Raising a lower bound a few operators at a time: 4 electrons in 3 orbitals of the molecule CCC=CN with its C2–C3–C4–N dihedral at 100°

The molecule C₄H₉N (SMILES CCC=CN, with its heavy atoms numbered from the left), turned about its C3–C4 bond so that the dihedral C2–C3–C4–N is 100° (from 174°). Bond lengths in Å: C3–C4 1.33; C4–N 1.39. We keep 4 electrons in 3 localized RHF/6-31G orbitals, and freeze the other 36. Filled in the mean field: 1 = sp(N), 2 = π(C3–C4). Empty: 3 = π*(C3–C4–N).

Let a_p and b_p remove an up and a down electron from orbital p, and E_pq = a_p†a_q + b_p†b_q. Then H = Σ h_pq E_pq + ½ Σ (pq|rs) (E_pq E_rs − δ_qr E_ps) is defined by these rounded integrals, with h_pq = h_qp and (pq|rs) = (qp|rs) = (rs|pq). Any others are set to zero. That can drop small repulsion integrals, apart from their mean field, which we add to h. With that and the rounding, this H is only a model of the active space. Energies are in millihartree.
h11 = −1569, h22 = −1213, h33 = −1177, h12 = −59, h13 = −37, h23 = 28
(11|11) = 609, (11|22) = 243, (11|33) = 369, (22|22) = 460, (22|33) = 385, (33|33) = 502
(12|12) = 8, (13|13) = 65, (23|23) = 62
(11|12) = −3, (11|13) = 108, (11|23) = −43, (22|13) = −44, (22|23) = 46, (33|12) = 23, (33|13) = −38, (33|23) = −53
(12|13) = −12, (12|23) = −17, (13|23) = 7

E₀ is the lowest energy of this finite-basis H for 4 electrons with total spin 0. ⟨H⟩ is linear in the moments γ_pq = ⟨E_pq⟩ and Γ(pq|rs) = ⟨E_pq E_rs⟩ − δ_qr γ_ps, the spin-free one- and two-electron reduced density matrices (RDMs). As H is real, we can take the state to be real, with γ_pq = γ_qp and Γ(pq|rs) = Γ(rs|pq) = Γ(qp|sr). Minimizing ⟨H⟩ over all values of the moments that meet a chosen set of necessary conditions is a semidefinite program, and gives a lower bound (the variational 2-RDM method, or bootstrap).

Our operators are the excitations E_pq, the triplet excitations M_pq = √6 b_p†a_q, the singlet pairs S_pq = b_q a_p + b_p a_q, the triplet pairs T_pq = √6 a_q a_p, the hole pairs S† and T†, and c_p = √2 a_p and c†. The square roots only clear fractions. Averaging a state over all directions of its spin leaves γ and Γ unchanged, so we always do so, for trial states too. Then γ and Γ determine the averages of our operators' products. Normal ordering gives
⟨E_pq†E_rs⟩ = δ_pr γ_qs + Γ(qp|rs)
⟨M_pq†M_rs⟩ = 3δ_pr γ_qs − Γ(qp|rs) − 2Γ(qs|rp)
⟨S_pq†S_rs⟩ = Γ(pr|qs) + Γ(ps|qr)
For holes, add 2δ_pq w_rs + 2δ_rs w_pq − δ_ps w_rq − δ_rq w_ps to each Γ(pq|rs), where w = δ − γ.

The N-representability conditions that we impose are:
- Sum rules, two for the number of electrons and one for the total spin: R = Σ γ_pp − 4, R_pq = Σ_r Γ(pq|rr) − 3γ_pq and V_pq = Σ_r Γ(pr|rq) are zero.
- Box bounds: 0 ≤ γ_pp ≤ 2, 0 ≤ Γ(pp|qq) ≤ 4, and any other γ is within ±1 and Γ within ±2.
- ⟨A†A⟩ ≥ 0 for each single operator A above.
- The square O†O has ⟨O†O⟩ ≥ 0 for every real combination O of the operators in a chosen basis, so that their moment matrix ⟨A†B⟩ is positive semidefinite. It has a block for each type of operator, and the constant 1 counts as type E. Complete blocks give the P (S, T), Q (S†, T†) and G (E, M) conditions. With only two holes, Q alone would already be exact.

This H is small enough to diagonalize, so we do that first. To make a trial state, we take the main kets of the exact lowest state, and optimize and round their amplitudes. This trial state, which we don't normalize, gives an upper bound. In its kets, pq creates the singlet pair a_p†b_q† + a_q†b_p†, and pp creates a_p†b_p†.
ψ = 50|11 22⟩ − 7|11 33⟩ − 3|11 23⟩ − 3|22 33⟩
Its energy is U ≈ −3551.265, and its correlation energy, counted from its first ket, is 12.3. The orbitals hold 1.99, 1.95 and 0.05 electrons, each rounded separately. By the gap we mean U minus the lower bound, and by a gain or loss a rise or fall of the lower bound. We also solve with complete blocks beforehand, and use that bound and E₀ to judge our progress and decide when to stop.

We start with an empty basis. The bound is then −5425.

At each step we look for single operators or small groups that would rule out the current minimizer, and shortlist them, mainly by cheap estimates that use ψ. We try each candidate by solving again, and keep the one that raises the bound most per operator. Those that we show or work through are picked afterwards: the winner, and a sample that favours large gains and violations. Choices are made before rounding, and ties or very near ties are broken arbitrarily. Gains, losses and computed bounds follow from the rounded gaps, so a very small gain or loss shows as zero. Moments, matrix entries, weights and other diagnostics are each rounded from unrounded values, so they can disagree in the last digits, or show as zero when small. Numbers are computed in floating point unless they are called proved. Proved bounds are rounded outwards, and the windows between them come from the printed numbers, as do percentages. By the minimizer we mean the optimal moments, taken near their analytic centre if they aren't unique.

The dual solution is a certificate: it writes ⟨H⟩ as the bound plus nonnegative terms, such as weighted squares. A term's slack is its value in ψ, so the slacks add up to the gap and show where the bound, or ψ, falls short. In a tight certificate, an operator's square can therefore have a large weight only if the operator nearly annihilates ψ. A certificate's split into squares isn't unique, so squares that we quote in different places can come from different splits.

Step 1. The gap is 1874. We try 22 candidates, and show 10.
Terms with most slack, taking at most one from each block: 225(2 + Γ(11|13)) has 451; 135(2 + Γ(22|23)) has 254.
(a) The minimizer has Γ(11|13) = −2 (0.00 in ψ; coefficient 216 in ⟨H⟩, counting every term with this moment), γ13 = 0.67 (0.00 in ψ; coefficient −74 in ⟨H⟩), γ11 = 2, γ33 = 0, Γ(11|11) = 2, Γ(11|33) = 0 and Γ(13|31) = 0. For O = M11 − M13,
⟨O†O⟩ = [3γ11 − 3Γ(11|11)] + [3γ33 − 2Γ(11|33) − Γ(13|31)] − 2[3γ13 − 3Γ(11|13)] = 0.00 + 0.00 − 16.02 = −16.02, against less than 0.1 in ψ.
Adding M11 and M13 would constrain Γ(11|13), whose box-bound term has slack 451. They gain 718.
(b) For O = S11† + S13†,
⟨O†O⟩ = [4 − 4γ11 + 2Γ(11|11)] + [2 − γ11 − γ33 + Γ(11|33) + Γ(13|31)] + 2[2Γ(11|13) − 2γ13] = 0.00 + 0.00 − 10.68 = −10.68, against less than 0.1 in ψ.
Adding S11† and S13† would constrain Γ(11|13), whose box-bound term has slack 451. They gain 718.
(c) The minimizer has Γ(22|23) = −2 (−0.12 in ψ; coefficient 92 in ⟨H⟩), γ23 = 0.67 (−0.10 in ψ; coefficient 56 in ⟨H⟩), γ22 = 2, Γ(22|22) = 2, Γ(22|33) = 0 and Γ(23|32) = 0. For O = M22 − M23,
⟨O†O⟩ = [3γ22 − 3Γ(22|22)] + [3γ33 − 2Γ(22|33) − Γ(23|32)] − 2[3γ23 − 3Γ(22|23)] = 0.00 + 0.00 − 16.02 = −16.02, against less than 0.1 in ψ.
Adding M22 and M23 would constrain Γ(22|23), whose box-bound term has slack 254. They gain 523.
Gains from other candidates: E13, E23 and E33 → 367; M11 and M12 → 12; M11, M13 and M23 → 872; M11 and M31 → 437; M23 and M33 → 127; S11 and S13 → 420; S11†, S12† and S13† → 864.
We keep M11 and M13. Since M13 puts an electron into the nearly full sp(N), it nearly annihilates ψ, and its square averages to only 0.021 there. The new certificate has M13 in the square of M13 − 0.93 M11, with weight 53.

In tables, O combines the new operators, and perhaps some already in the basis, so that its square has a negative average at the minimizer.

Step 2. The gap is 1156. We try 22 candidates, and show 6.
The off-diagonal moments that lower the minimizer's energy most, relative to ψ, are Γ(23|33) = 2 (0.02 in ψ; coefficient −106 in ⟨H⟩), Γ(11|23) = 2 (−0.20 in ψ; coefficient −86 in ⟨H⟩) and Γ(13|22) = 2 (0.00 in ψ; coefficient −88 in ⟨H⟩).
The minimizer has Γ(12|23) = 2 (0.00 in ψ; coefficient −34 in ⟨H⟩), Γ(13|22) = 2 (0.00 in ψ; coefficient −88 in ⟨H⟩), γ22 = 2, γ33 = 0, Γ(11|33) = 0, Γ(13|31) = 0 and Γ(22|22) = 2. For O = M13 + M22,
⟨O†O⟩ = [3γ33 − 2Γ(11|33) − Γ(13|31)] + [3γ22 − 3Γ(22|22)] − 2[2Γ(12|23) + Γ(13|22)] = 0.00 + 0.00 − 12.00 = −12.00, against less than 0.1 in ψ.
Adding M22 would constrain Γ(12|23) and Γ(13|22), whose box-bound terms have slack 52 + 26 = 78. It gains 92.
Other candidates:
add | O | ⟨O†O⟩ | in ψ | gain
E13, E21, E23 | E13 − E21 + E23 | −12 | 0.1 | 246
M21 | M11 + M21 | −12 | 0.1 | 60
M22, M23 | M22 − M23 | −16 | <0.1 | 642
M31 | M13 − 0.6 M31 | −5.0 | 1.7 | 125
S22, S23 | S23 + 0.6 S22 | −3.4 | 1.1 | 264
We keep M22 and M23. Since M23 puts an electron into the nearly full π(C3–C4), it nearly annihilates ψ, and its square averages to only 0.11 there. The new certificate has M23 in the square of M22 − 0.81 M23 + 0.29 M13 + …, with weight 41, and its cross terms with M23 supply 38 of the coefficient 46 of Γ(12|33) in ⟨H⟩.

Step 3. The gap is 514. We try 22 candidates, and show 8.
Off the diagonal, the energy is lowered most by Γ(13|13) = −2 (−0.12 in ψ; coefficient 65 in ⟨H⟩), γ12 = 1 (0.00 in ψ; coefficient −118 in ⟨H⟩) and Γ(23|23) = −2 (−0.27 in ψ; coefficient 62 in ⟨H⟩).
The minimizer has Γ(12|32) = 2 (0.00 in ψ; coefficient −34 in ⟨H⟩), γ22 = 2, γ33 = 0, Γ(11|22) = 4, Γ(12|21) = −2, Γ(22|33) = 0 and Γ(23|32) = 0. For O = M12 + M23,
⟨O†O⟩ = [3γ22 − 2Γ(11|22) − Γ(12|21)] + [3γ33 − 2Γ(22|33) − Γ(23|32)] − 6Γ(12|32) = 0.00 + 0.00 − 12.00 = −12.00, against 0.1 in ψ.
Adding M12 would constrain γ12, Γ(12|32) and Γ(11|12), whose box-bound terms have slack 95 + 68 + 12 = 175. It gains 180.
Other candidates:
add | O | ⟨O†O⟩ | in ψ | gain
E23, E32 | E23 + 0.6 E32 | −1.7 | 0.43 | 96
M21 | M11 + M21 | −12 | 0.1 | 160
M31 | M13 − 0.6 M31 | −5.0 | 1.7 | 143
S11, S22, S33 | S33 + 0.7 S11 + 0.7 S22 | −11 | 2.9 | 178
S11†, S13†, S22† | S22† + 0.7 S11† − 0.7 S13† | −11 | 0.1 | 84
S11†, S22†, S33† | S11† + S22† + 0.7 S33† | −17 | 1.0 | 257
c1†, c2† | c1† + c2† | −2.0 | 0.05 | 57
We keep M12, which moves an electron from π(C3–C4) to sp(N) and flips its spin.

Step 4. The gap is 334. We try 22 candidates, and show 8.
Terms with most slack: 65(2 + Γ(13|13)) has 122; 62(2 + Γ(23|23)) has 107; 24(2 − Γ(12|13)) has 48.
Off the diagonal, the energy is lowered most by Γ(13|13) = −2 (−0.12 in ψ; coefficient 65 in ⟨H⟩), Γ(23|23) = −2 (−0.27 in ψ; coefficient 62 in ⟨H⟩), Γ(12|13) = 2 (−0.01 in ψ; coefficient −24 in ⟨H⟩) and Γ(13|23) = −2 (0.00 in ψ; coefficient 14 in ⟨H⟩).
The minimizer has Γ(13|13) = −2 (−0.12 in ψ; coefficient 65 in ⟨H⟩), γ11 = 2, γ33 = 0 and Γ(13|31) = 0. For O = E13 + 0.6 E31,
⟨O†O⟩ = [γ33 + Γ(13|31)] + 0.36[γ11 + Γ(13|31)] + 1.2Γ(13|13) = 0.00 + 0.72 − 2.40 = −1.68, against 0.57 in ψ.
Adding E13 and E31 would constrain Γ(13|13), whose box-bound term has slack 122. They gain 99.
Other candidates:
add | O | ⟨O†O⟩ | in ψ | gain
E12, E13, E21 | E21 + 0.7 E12 − 0.7 E13 | −5.6 | 0.08 | 64
E13, E21, E31 | E13 − 0.8 E21 + 0.4 E31 | −4.5 | 0.20 | 137
M21 | M12 − M21 | −12 | 0.3 | 64
M31 | M12 − M13 + M31 | −18 | 5.2 | 186
M32 | M13 − 0.6 M32 | −5.0 | 2.1 | 136
S11†, S22†, S33† | S11† + S22† + 0.7 S33† | −17 | 1.0 | 255
S11†, S23† | S11† − S23† | −8.0 | 0.06 | 48
We keep M31, which moves an electron from sp(N) to π*(C3–C4–N) and flips its spin.

Step 5. The gap is 147.9. We try 20 candidates, and show 8.
Terms with most slack: 62(2 + Γ(23|23)) has 107.
(a) The minimizer has Γ(23|23) = −2 (−0.27 in ψ; coefficient 62 in ⟨H⟩), γ22 = 1.84, γ33 = 0.36, Γ(22|33) = 0.40 and Γ(23|32) = −0.18. For O = M23 − 0.7 M32,
⟨O†O⟩ = [3γ33 − 2Γ(22|33) − Γ(23|32)] + 0.49[3γ22 − 2Γ(22|33) − Γ(23|32)] + 4.2Γ(23|23) = 0.46 + 2.40 − 8.40 = −5.54, against 1.8 in ψ.
Adding M32 would constrain Γ(23|23), whose box-bound term has slack 107. It gains 99.0.
(b) The minimizer has Γ(11|13) = −0.40 (0.00 in ψ; coefficient 216 in ⟨H⟩), Γ(11|11) = 1.62 (1.99 in ψ), γ11 = 1.81, γ13 = −0.23, Γ(11|33) = 0.37 and Γ(13|31) = −0.12. For O = S11† + 0.9 S13†,
⟨O†O⟩ = [4 − 4γ11 + 2Γ(11|11)] + 0.81[2 − γ11 − γ33 + Γ(11|33) + Γ(13|31)] + 1.8[2Γ(11|13) − 2γ13] = 0.00 + 0.06 − 0.61 = −0.55, against 0.014 in ψ.
Adding S11† and S13† gains 11.5.
Gains from other candidates: E23 and E32 → 78.6; M21 → 27.0; S22 and S33 → 71.0; S11† and S23† → 9.9; S22† and S23† → 12.6; S22† and S33† → 115.6.
We keep M32, which moves an electron from π(C3–C4) to π*(C3–C4–N) and flips its spin. The new certificate has M32 in the square of M23 + 0.62 M13 − 0.43 M32 − 0.22 M11 + …, with weight 24, and its cross terms with M32 supply all of the coefficient 62 of Γ(23|23) in ⟨H⟩.

Step 6. The gap is 48.9. We try 17 candidates, and show 7.
The minimizer has Γ(12|12) = −2 (0.02 in ψ; coefficient 8 in ⟨H⟩), Γ(11|11) = 1.28, Γ(11|13) = −0.46, Γ(11|33) = 0.65, Γ(12|32) = 0.00, Γ(13|31) = −0.21 and Γ(22|22) = 1.43. For O = S11 + 0.9 S22 + 0.5 S13,
⟨O†O⟩ = 2Γ(11|11) + 1.62Γ(22|22) + 0.25[Γ(11|33) + Γ(13|31)] + 3.6Γ(12|12) + 2Γ(11|13) + 1.8Γ(12|32) = 2.56 + 2.32 + 0.11 − 7.20 − 0.92 + 0.00 = −3.13, against 7.2 in ψ.
Adding S11, S13 and S22 gains 8.9.
Other candidates:
add | O | ⟨O†O⟩ | in ψ | gain
E12, E21 | E12 + E21 | −2.8 | 0.08 | 11.0
M21 | M12 − M21 | −12 | 0.3 | 43.1
S11, S22 | S11 + S22 | −2.6 | 7.9 | 4.9
S11, S22, S33 | S11 + S22 + 0.7 S33 | −5.0 | 6.9 | 13.3
S11†, S22† | S11† + S22† | −8.0 | 0.16 | 16.0
S12†, S23† | S23† − 0.6 S12† | −0.33 | 0.014 | 10.6
We keep M21, which moves an electron from sp(N) to π(C3–C4) and flips its spin. The new certificate has M21 in the square of M23 − 0.71 M22 − 0.65 M11 + 0.48 M21 − 0.04 M12 + …, with weight 66, and its cross terms with M21 supply all of the coefficient 8 of Γ(12|12) in ⟨H⟩.

If a square averages to −v at the minimizer, forcing it up to zero should raise the bound by about kv²/2, where k is its stiffness. A new operator often gains more than that, since it allows other squares too. One extra solve gives the stiffness of every square: 1/k = gᵀ(∇²Φ)⁻¹g, where g is the gradient of that average with respect to the independent moments, and Φ = −μ Σ log det is the interior-point solver's barrier, summed over the blocks and scalar inequalities, at the central path's point with μ = gap/200. These estimates can be a poor guide, so we leave them out at steps where box bounds account for much of the gap, and out of a step's table, or its set of worked examples, if that has an estimate far above the gap.

Step 7. The gap is 5.78. We try 11 candidates, and show 6.
(a) The minimizer has Γ(11|11) = 1.93 (1.99 in ψ). For A = S11† and B = S23†,
⟨A†A⟩ = 4 − 4γ11 + 2Γ(11|11) = 0
⟨A†B⟩ = 2Γ(12|13) = −0.013, ⟨B†B⟩ = 2 − γ22 − γ33 + Γ(22|33) + Γ(23|32) = 0.015
So O = A + 0.6B has ⟨O†O⟩ = −0.010, against 0.0022 in ψ.
Adding S11† and S23† would give the enlarged matrix the lowest eigenvalue −0.0072, whose eigenvector's square has stiffness 2300, which suggests a gain of 0.06. They gain 0.12.
(b) The minimizer has Γ(11|11) = 1.930 (1.99 in ψ), Γ(13|13) = −0.23 (−0.12 in ψ; coefficient 65 in ⟨H⟩), γ11 = 1.965, γ33 = 0.11 and Γ(33|33) = 0.10. For O = S11† + 0.1 S33†,
⟨O†O⟩ = [4 − 4γ11 + 2Γ(11|11)] + 0.01[4 − 4γ33 + 2Γ(33|33)] + 0.4Γ(13|13) = 0.000 + 0.038 − 0.092 = −0.054, against 0.0062 in ψ.
Adding S11† and S33† would give eigenvalue −0.053 and stiffness 1600, so we expect 2.2. They gain 4.47.
(c) The minimizer has Γ(22|22) = 1.89 (1.95 in ψ), γ22 = 1.928, Γ(12|12) = −0.007 and Γ(23|23) = −0.33. For O = S11† + S22† + 0.3 S33†,
⟨O†O⟩ = [4 − 4γ11 + 2Γ(11|11)] + [4 − 4γ22 + 2Γ(22|22)] + 0.09[4 − 4γ33 + 2Γ(33|33)] + 4Γ(12|12) + 1.2Γ(13|13) + 1.2Γ(23|23) = 0.00 + 0.07 + 0.34 − 0.03 − 0.28 − 0.40 = −0.30, against 0.039 in ψ.
Adding S11†, S22† and S33† would give eigenvalue −0.14 and stiffness 370, so we expect 3.6. They gain 5.70.
Gains from other candidates: S11†, S13† and S33† → 5.33; S22† and S23† → 0.64; S22† and S33† → 3.40.
We keep S11† and S33†. To see why S11† and S33† go together, note that S11†|22 33⟩ = S33†|11 22⟩. These kets have amplitudes −3 and 50 in ψ, so they cancel in S11† + 0.06 S33†. Its square averages to 0 in ψ, against 0.014 for S11† alone. The new certificate has S33† in the square of S11† + 0.06 S33†, with weight 184, and its cross terms with S33† supply 48 of the coefficient 65 of Γ(13|13) in ⟨H⟩.

Step 8. The gap is 1.308. We try 4 candidates, and show 3.
Slack in each block or other part of the certificate, leaving out any that rounds to zero: M 1.29, S† 0.02.
(a) The minimizer has Γ(11|13) = −0.021 (0.000 in ψ; coefficient 216 in ⟨H⟩) and γ33 = 0.079 (0.052 in ψ). For A = S13† and B = S11†,
⟨A†A⟩ = 2 − γ11 − γ33 + Γ(11|33) + Γ(13|31) = 0
⟨A†B⟩ = −2γ13 + 2Γ(11|13) = −0.025, ⟨B†B⟩ = 4 − 4γ11 + 2Γ(11|11) = 0.016
So O = A + 0.7B has ⟨O†O⟩ = −0.027, against 0.0068 in ψ.
Adding S13† would give eigenvalue −0.024 and stiffness 2000, so we expect 0.58. It gains 0.856.
(b) The minimizer has Γ(11|11) = 1.969 (1.993 in ψ) and Γ(12|13) = 0.004 (−0.007 in ψ; coefficient −24 in ⟨H⟩). For A = S11†, B = S23† and C = S33†,
⟨A†A⟩ = 4 − 4γ11 + 2Γ(11|11) = 0.016
⟨A†B⟩ = 2Γ(12|13) = 0.008, ⟨B†B⟩ = 2 − γ22 − γ33 + Γ(22|33) + Γ(23|32) = 0.018
⟨A†C⟩ = 2Γ(13|13) = −0.25, ⟨B†C⟩ = −2γ23 + 2Γ(23|33) = 0.24, ⟨C†C⟩ = 4 − 4γ33 + 2Γ(33|33) = 3.82
So O = A − 0.9B + 0.1C has ⟨O†O⟩ = −0.039, against 0.0008 in ψ.
Adding S23† would give eigenvalue −0.022 and stiffness 1500, so we expect 0.36. It gains 0.381.
(c) The minimizer has Γ(12|12) = −0.014 (0.016 in ψ; coefficient 8 in ⟨H⟩), Γ(22|22) = 1.919 (1.948 in ψ), Γ(11|11) = 1.969 (1.993 in ψ), γ11 = 1.980, γ22 = 1.940, γ33 = 0.08, Γ(13|13) = −0.12, Γ(23|23) = −0.30 and Γ(33|33) = 0.07. For O = S22† + 0.9 S11† + 0.2 S33†,
⟨O†O⟩ = [4 − 4γ22 + 2Γ(22|22)] + 0.81[4 − 4γ11 + 2Γ(11|11)] + 0.04[4 − 4γ33 + 2Γ(33|33)] + 3.6Γ(12|12) + 0.8Γ(23|23) + 0.72Γ(13|13) = 0.078 + 0.015 + 0.153 − 0.050 − 0.240 − 0.086 = −0.130, against less than 0.001 in ψ.
Adding S22† would give eigenvalue −0.072 and stiffness 730, so we expect 1.9, except that a gain can't exceed the gap. It gains 1.232.
We keep S22†, which puts a singlet pair into π(C3–C4). Note that S22†|11 33⟩ = S33†|11 22⟩. These kets have amplitudes −7 and 50 in ψ, so they cancel in S22† + 0.14 S33†. Its square averages to 0 in ψ, against 0.076 for S22† alone. The new certificate has S22† in the square of S22† + 0.6 S11† + 0.17 S33†, with weight 65, and its cross terms with S22† supply 45 of the coefficient 62 of Γ(23|23) in ⟨H⟩.

With 11 operators added, the bound is −3551.341 and the gap is 0.076. We stop here, because little is left to gain in this way.

Completing every block, which gives all of P, Q and G, would leave a gap of 0.076. Adding the T1 and T2 conditions as well, ⟨O†O + OO†⟩ ≥ 0 for every cubic O, would leave 0.076.

To see which of the first 7 choices still matter, we take each out of the final basis in turn:
operators | gain when added | loss if removed now
M11, M13 | 718 | 723
M22, M23 | 642 | 519
M12 | 180 | 22.59
M31 | 186 | 1.731
M32 | 99.0 | 3.25
M21 | 43.1 | 5.42
S11†, S33† | 4.47 | 5.70

A cheaper search takes the candidate with the highest score per operator at each step, without trying the others. Let −v be the lowest eigenvalue that the candidate's block would have at the minimizer, and s the average in ψ of that eigenvector's square. To offset the factors √6, we divide the violations in blocks M, T and T† by 3 before comparing them. From the same start, each score picks up to 11 operators, and stops sooner if it finds no candidate that fits. These are its picks, and the gap after each:
By the violation v: S13, S23 and S33 → 1564; S12 → 925; S11 → 613; S22 → 196.2; S11† and S13† → 135.3; S23† → 71.6; S22† → 21.11; S12† → 6.35.
By the relative violation v/(v + s): S12† and S13† → 1739; S11† → 1010; S23† → 796; S22† → 269.7; S33† → 0.076.
By their product v²/(v + s): S11† and S13† → 1156; S23† → 1028; S22† → 422; S12† → 269.7; S33† → 0.076.
The search above left 0.076 after 11 operators.

For a proof in whole numbers, we take the conditions that we chose, and leave out operators or split blocks wherever that loses little. We then search for whole numbers near their sum-of-squares certificate for 1000⟨H⟩, by lattice reduction and simulated annealing, having found nothing good enough for 40⟨H⟩, 100⟨H⟩ or 400⟨H⟩. Each Gram matrix Z below is given by its lower triangle. It is positive semidefinite, since in Gaussian elimination every pivot is positive, and so Σ Z_AB ⟨A†B⟩ ≥ 0.

M11: 90019
M13: −50649 68048
M22: 37689 8598 67193
M12: 13220 17142 12346 62732
M23: −15709 7541 −33920 6392 33225
M21: 5470 6410 5344 24182 1953 9332
M32: 153 −1788 920 −1983 −2808 −725 356
M31: 1983 −3850 −901 −2410 −545 −919 149 255
Pivots: 90019, 39550, 28955, 40777, 6401, 1.8, 0.008, 0.006

S11†: 91155
S22†: 38273 65250
S33†: 10475 11288 2169
Pivots: 91155, 49180, 0.04

Sum rules: −729253 R + 257976 R11 + 76760 R12 − 72726 R13 + 204530 R22 − 52222 R23 + 247630 R33 + 134271 V11 + 29380 V12 − 3272 V13 + 96549 V22 − 53778 V23 − 968 V33
Subtract the averages of all these from 1000⟨H⟩. For example, these coefficients of 1000⟨H⟩ split as follows:
γ23: 56000 = −100668 (M) + 156666 (sum rules) + 2 (remainder)
Γ(11|23): −86000 = −33780 (M) − 52222 (sum rules) + 2 (remainder)
Γ(12|21): 8000 = −222820 (M) + 230820 (sum rules)
Γ(13|13): 65000 = 23100 (M) + 41900 (S†)
Γ(22|23): 92000 = 198000 (M) − 106000 (sum rules)
Γ(23|23): 62000 = 16848 (M) + 45152 (S†)
The remainder is −3551308 − 17γ11 + 2γ12 − 2γ13 + 2γ23 + 2Γ(11|13) + 2Γ(11|23) + 2Γ(12|32) + 2Γ(13|23) − 2Γ(13|33) + 2Γ(22|33), which by the box bounds is at least −3551368.
So E₀ ≥ −3551368/1000. The computed bound was −3551.341, so this shorter proof gives up 0.027.

With the trial state, we have proved −3551.368 ≤ E₀ ≤ −3551.265, a window of 0.103, or 0.84% of ψ's correlation energy. Our earlier diagonalization gave E₀ ≈ −3551.341, so the lower bound is off by 0.027 and the upper by 0.076.